A particle in a convex quadrilateral

The vertices are A(0, 0), B(6, 0), C(7, 2) and D(0, 2). Bound the lowest eigenvalue λ of the continuum −∇² with hard walls.

Bounds are rounded outwards (lower ones down, upper ones up), and mean energies are rounded up. Gaps come from the printed bounds.

Each side has a linear function d that vanishes on it, and a point's distance from it is d/|∇d|.

side | function | length | value at (3, 1) | length/distance
AB | d₁ = y | 6 | 1 | 6
BC | d₂ = y + 12 − 2x | √5 | 7 | 5/7
CD | d₃ = 2 − y | 7 | 1 | 7
DA | d₄ = x | 2 | 3 | 2/3

The area is S = 13, the perimeter P = 17.236, and the last column adds up to Q = 14.381. As d₁ + d₃ = 2, the inradius is R ≤ 2/(1 + 1) ≤ 1.000. With j = 2.4048255… the first zero of J₀, the classical inequalities for convex regions give:

name | inequality | bound
Hersch | λ ≥ (π/2R)² | 2.467
Makai | λ ≥ (πP/4S)² | 1.084
Faber–Krahn | λ ≥ πj²/S | 1.397
Pólya–Szegő | λ ≤ j²Q/2S | 3.199
Pólya | λ ≤ (πP/2S)² | 4.338

Next, |∇ψ|² = (∂yψ)² + (∂xψ)². The longest chords in these directions are 2×(0, 1) (between D and A) and 7×(1, 0) (between D and C). On a chord t×v, the squared derivative along v costs at least π²/t², so λ ≥ π²(1/4 + 1/49) ≥ 2.668.

Barta's bound is the infimum of −∇²φ/φ for a positive φ. With φ = d₁^0.9 d₂^0.2 d₃ d₄^0.7 that ratio is

0.09/d₁² + 0.8/d₂² + 0.21/d₄² − 0.36/(d₁d₂) + 1.8/(d₁d₃) + 0.4/(d₂d₃) + 0.56/(d₂d₄).

Exact Bernstein coefficients on 26 triangles show it to be at least 1.95. At (3.2, 1), where d = (1, 6.6, 1, 3.2), it is 1.961. This bound is below Hersch's.

Crouzeix–Raviart elements prove λ₂ ≥ 3.39, so Temple's bound is mean − variance/(3.39 − mean). The trial states are d₁d₂d₃d₄ times a polynomial. The mean energy and variance below belong to the polynomial that is best for Temple, and Rayleigh's upper bound has its own.

degree | terms | mean | variance | Temple | Rayleigh | gap/Rayleigh | time
0 | 1 | 2.803 | 2.17 | no bound | 2.803 | – | 7 ms
1 | 3 | 2.758 | 1.036 | 1.118 | 2.749 | 59% | 8 ms
2 | 6 | 2.71257 | 0.09524 | 2.571 | 2.711 | 5.2% | 10 ms
4 | 15 | 2.767 | 0.0448 | 2.695 | 2.708 | 0.48% | 20 ms
6 | 28 | 2.7874 | 0.05262 | 2.7000 | 2.7073 | 0.27% | 30 ms
8 | 45 | 2.7701 | 0.04274 | 2.7011 | 2.7073 | 0.23% | 50 ms

Lehmann–Goerisch with 361 quintic finite-element functions gives 2.707172 ≤ λ ≤ 2.707174. At B, with 116.6°, ψ grows as r^1.54, but these polynomials as r².